Bounds on ground-state correlations in the t–J model on the chain at n = 3/5

Spin-½ electrons move on an infinite one-dimensional lattice, and the operators c are projected so that no site is doubly occupied. The bonds are j–(j+1). Each site has two bonds.

  H = Σ_bonds [−t T_ij + J(S_i·S_j − (1/4) n_i n_j)],

with T_ij = Σ_σ (c†_iσ c_jσ + h.c.), n_i = n_i↑ + n_i↓ and S_i the spin at i. Here t = 1 and J = 0.5. There are n = 3/5 electrons per site, and e is the ground-state energy per site. What can be proved about ⟨n_0 n_1⟩ and ⟨T_01⟩ and about other local means, in any ground state averaged over the translations and point symmetries of H?

Bounds and proved ranges are rounded outwards (lower ends down, upper ends up), and a tiny safety margin can shift even round values. Percentages and ratios come from the printed numbers.

Averaging also over spin rotations changes none of the means bounded here. The state's expectation values (moments) have the given density, and obey four more kinds of constraint. Minimizing and maximizing a mean over all symmetric moments that do so is a semidefinite program, whose dual certifies the range.

Positivity: ⟨O†O⟩ ≥ 0 for every O on one bond, and for all linear combinations of the following. Operators are taken from windows: those of radius 0 to 15, counted in bonds, around the sites 0 1 2 3 4 5 6 7 hold 8, 10, 12, 14, …, 36 and 38 sites. The largest supplies c_i. That of radius 6 supplies S_i; n_i; c†_i c_j; c_i c_j; ñ_i c_j; S_i c_j. Here a pair i, j is a bond; ñ_i = n_i − 2/3. Adjoints and all spin components are included. Positivity is also imposed for all O on the sites 0 1 2 3 4. These involve 764 moments and give e ≥ −0.7145.

Energy: a ground state lies below every trial state. Uncorrelated sites, filled at random, have energy −0.045. A Fermi sea with one fixed spin direction on each site (a net spin of 0.30 per site) gives e ≤ −0.6054. Matrix-product states of bond dimension 16, 40 and 100 give e ≤ −0.7011, −0.7026 and −0.7028. So the moments' energy is held below −0.7028.

Stationarity: ⟨[H, O]⟩ = 0 for every number-conserving O. A search among O of low degree gave four independent equations with no new moments, raising the bound to −0.7142.

Stability: the state is a ground state of H − μN for some chemical potential μ, so ⟨O†[H − μN, O]⟩ ≥ 0. This is imposed for linear combinations of one-site operators from the window of radius 6. Since μ is unknown, they have to conserve N. For Hermitian O it is the sum rule ⟨[O, [H, O]]⟩ ≥ 0:
  O = n_0 gives 2⟨T_01⟩ ≥ 0;
  O = Sᶻ_0 gives 0.5⟨T_01⟩ − (2/3)⟨S_0·S_1⟩ ≥ 0.

The table has the proved ranges as constraints are added, and then as some are weakened again.
constraints | ⟨n_0 n_1⟩ | ⟨T_01⟩ | seconds
single bonds and energy | 0.1999 to 0.3315 | 0.5370 to 0.8001 | <0.1
positivity and energy | 0.2515 to 0.2968 | 0.5852 to 0.6099 | 9
+ stationarity | 0.2649 to 0.2887 | 0.5900 to 0.6074 | 8
+ stability | 0.2649 to 0.2887 | 0.5900 to 0.6074 | 8
all four, with the mean-field ceiling −0.6054 | 0.2471 to 0.3602 | 0.4664 to 0.6097 | 8
no energy ceiling | 0.1999 to 0.6001 | −0.0001 to 0.6097 | 7
no energy ceiling and no stability | 0.1999 to 0.6001 | −0.6097 to 0.6097 | 8
For ⟨n_0 n_1⟩, stationarity narrows the range by 47%. With no ceiling it is 17 times as wide. For ⟨T_01⟩, stationarity narrows the range by 30%. With no ceiling it is 35 times as wide, and there stability cuts 50% of the range.

With all constraints, the proved ranges are these, beside uncertified values.
mean | bonds apart | proved range | best trial state | mean field
⟨T_01⟩ | 1 | 0.5900 to 0.6074 | 0.6012 | 0.6055
⟨T_02⟩ | 2 | 0.218 to 0.331 | 0.269 | −0.187
⟨T_03⟩ | 3 | −0.058 to 0.160 | 0.061 | −0.125
⟨T_04⟩ | 4 | −0.253 to 0.042 | −0.093 | 0.151
⟨S_0·S_1⟩ | 1 | −0.155 to −0.122 | −0.134 | 0.067
⟨S_0·S_2⟩ | 2 | −0.128 to −0.060 | −0.086 | 0.088
⟨S_0·S_3⟩ | 3 | −0.030 to 0.058 | 0.021 | 0.089
⟨S_0·S_4⟩ | 4 | −0.129 to 0.087 | 0.006 | 0.089
⟨n_0 n_1⟩ | 1 | 0.2649 to 0.2887 | 0.2761 | 0.2684
⟨n_0 n_2⟩ | 2 | 0.332 to 0.359 | 0.345 | 0.351
⟨n_0 n_3⟩ | 3 | 0.336 to 0.372 | 0.355 | 0.356
⟨n_0 n_4⟩ | 4 | 0.310 to 0.405 | 0.355 | 0.354

The sign of the spin correlation is antiferromagnetic for ⟨S_0·S_1⟩ and ⟨S_0·S_2⟩, and left open for ⟨S_0·S_3⟩ and ⟨S_0·S_4⟩. The ranges exclude the mean-field value of 7 of these means. The energy itself is known to 1.7% of the 0.6578 gained over the uncorrelated sites: −0.7142 ≤ e ≤ −0.7028.